Casimir bounds for spins 1/2 on a trivalent cage of 2 triangles, 2 quadrilaterals, 2 pentagons and 4 hexagons

All 16 sites have spin s = 1/2. H = Σ J Sᵢ·Sⱼ over 24 bonds:
J = 1 on the path 1–2–…–16, 1–3, 1–11, 2–10, 4–8, 5–12, 6–16, 7–15, 9–13, 14–16
Bound E₀, the lowest of its 65,536 energies, by splitting H into solvable pieces.

Bounds are rounded outwards (lower ones down, upper ones up). Gaps, the slack and its shares come from the printed numbers.

If H is a sum of pieces, E₀ is at least the sum of their lowest eigenvalues. S(A) sums the spins on the sites A, so S(A)² = Σ s(s+1) + 2Σ Sᵢ·Sⱼ. Two such spins of sizes a and b, coupled to c (written a ⊗ b → c), have S(A)·S(B) = [c(c+1) − a(a+1) − b(b+1)]/2. Images are under the 4 symmetries generated by (1 2)(5 8)(6 7)(9 12)(10 11)(15 16) and (1 15)(2 16)(3 14)(4 13)(5 9)(6 10)(7 11)(8 12).

Minimizing each bond, E₀ ≥ −24×(1/2)×(1/2 + 1) = −18. That would need S₁·S(2,3,11) = −3×0.75 = −2.25, below its minimum −1.25.

A star is a site with some of its neighbours. A linear program shares the couplings among stars:
  0.5 S₁·S(2,3,11) ≥ −0.5×(1/2)×(3/2 + 1) = −0.625; likewise S₂·S(1,3,10), S₁₅·S(7,14,16) and S₁₆·S(6,14,15)
  0.5 S₃·S(1,2,4) ≥ −0.5×(1/2)×(3/2 + 1) = −0.625; likewise S₁₄·S(13,15,16)
  0.5 S₄·S(3,5,8) ≥ −0.5×(1/2)×(3/2 + 1) = −0.625; likewise S₁₃·S(9,12,14)
  0.5 S₅·S(4,6,12) ≥ −0.5×(1/2)×(3/2 + 1) = −0.625; likewise S₈·S(4,7,9), S₉·S(8,10,13) and S₁₂·S(5,11,13)
  0.5 S₆·S(5,7,16) ≥ −0.5×(1/2)×(3/2 + 1) = −0.625; likewise S₇·S(6,8,15), S₁₀·S(2,9,11) and S₁₁·S(1,10,12)
Pairs in several pieces get their full J: 2×0.5 = 1 on 1–2, 1–3, 1–11, 3–4, 4–5, 5–6, 5–12, 6–7 (and pairs equivalent by symmetry). So E₀ ≥ −4×0.625 − 2×0.625 − 2×0.625 − 4×0.625 − 4×0.625 = −10. Triangles such as S(1,2,3)² gain nothing. Bicliques such as S(1,10)·S(2,11) gain nothing.

Any state's mean energy bounds E₀ from above. A collinear state with 2, 4, 6, 7, 9, 11, 12, 14 down frustrates 1–3, 6–7, 11–12, 15–16 and gives −20×0.25 + 4×0.25 = −4. In a coupled state Sᵢ acts as gᵢS(A) (projection theorem), with g = 1 at first. Joining A to B adds the energy K times the product S(A)·S(B), where K = Σ J gᵢgⱼ over the bonds between them:
  Align S(1,10) to 1: g = 1/2.
  Align S(2,11) to 1: g = 1/2.
  Align S(3,5,8) to 3/2: g = 1/3.
  Align S(6,15) to 1: g = 1/2.
  Align S(7,16) to 1: g = 1/2.
  Align S(9,12,14) to 3/2: g = 1/3.
  S(9,12,14) with S₁₃, 3/2 ⊗ 1/2 → 1: product (2 − 3.75 − 0.75)/2 = −1.25, K = 3×1×(1/3) = 1, energy −1.25; g scales by (3.75 − 1.25)/2 = 5/4 and −1/4.
  S(3,5,8) with S₄, 3/2 ⊗ 1/2 → 1: product (2 − 3.75 − 0.75)/2 = −1.25, K = 3×1×(1/3) = 1, energy −1.25; g scales by (3.75 − 1.25)/2 = 5/4 and −1/4.
  S(3,4,5,8) with S(9,12,13,14), 1 ⊗ 1 → 0: product (0 − 2 − 2)/2 = −2, K = 2×1×(5/12)×(5/12) = 25/72, energy −25/36.
  S(1,10) with S(2,11), 1 ⊗ 1 → 0: product (0 − 2 − 2)/2 = −2, K = 4×1×(1/2)×(1/2) = 1, energy −2.
  S(6,15) with S(7,16), 1 ⊗ 1 → 0: product (0 − 2 − 2)/2 = −2, K = 4×1×(1/2)×(1/2) = 1, energy −2.
So E₀ ≤ −2×1.25 − 25/36 − 2×2 = −259/36, with S = 0.

method | certified E₀ | relative gap to −8.1295
24 bonds | ≥ −18.0000 | 121%
+ 64 stars | ≥ −10.0000 | 23%
+ 2 triangles | ≥ −10.0000 | 23%
+ 2 bicliques | ≥ −10.0000 | 23%
+ mixtures of S(A)², S(B)², S(A)·S(B) on pairs, ≤ 6 connected sites, stars or bicliques (0.3 s) | ≥ −9.3498 | 15%
SDP, ⟨O†O⟩ ≥ 0 for O linear in the spins (37 moments, <0.1 s) | ≥ −14.2871 | 76%
SDP, O quadratic (1465 moments, 3 s) | ≥ −8.3013 | 2.1%
collinear | ≤ −4.0000 | 51%
coupled | ≤ −7.1944 | 12%
matrix-product state (70 multiplets kept, S = 0, 1 s) | ≤ −8.1295 | 0

Uncertified ⟨Sᵢ·Sⱼ⟩, averaged over images, in the matrix-product state (coupled state in brackets): −0.304 (−0.500) on 1–2, −0.151 (0.000) on 1–3, −0.535 (−0.500) on 1–11, −0.535 (−0.417) on 3–4, −0.281 (−0.417) on 4–5, −0.248 (0.000) on 5–6, −0.498 (−0.347) on 5–12, −0.299 (−0.500) on 6–7. The last split's slack, −8.1295 + 10 = 1.8705, divides among its pieces by how far their means in that state (from unrounded correlations) exceed their minima:
piece | mean | minimum | share with images
0.5 S₁·S(2,3,11) | −0.495 | −0.625 | 28%
0.5 S₅·S(4,6,12) | −0.513 | −0.625 | 24%
0.5 S₃·S(1,2,4) | −0.418 | −0.625 | 22%
0.5 S₆·S(5,7,16) | −0.541 | −0.625 | 18%
0.5 S₄·S(3,5,8) | −0.548 | −0.625 | 8%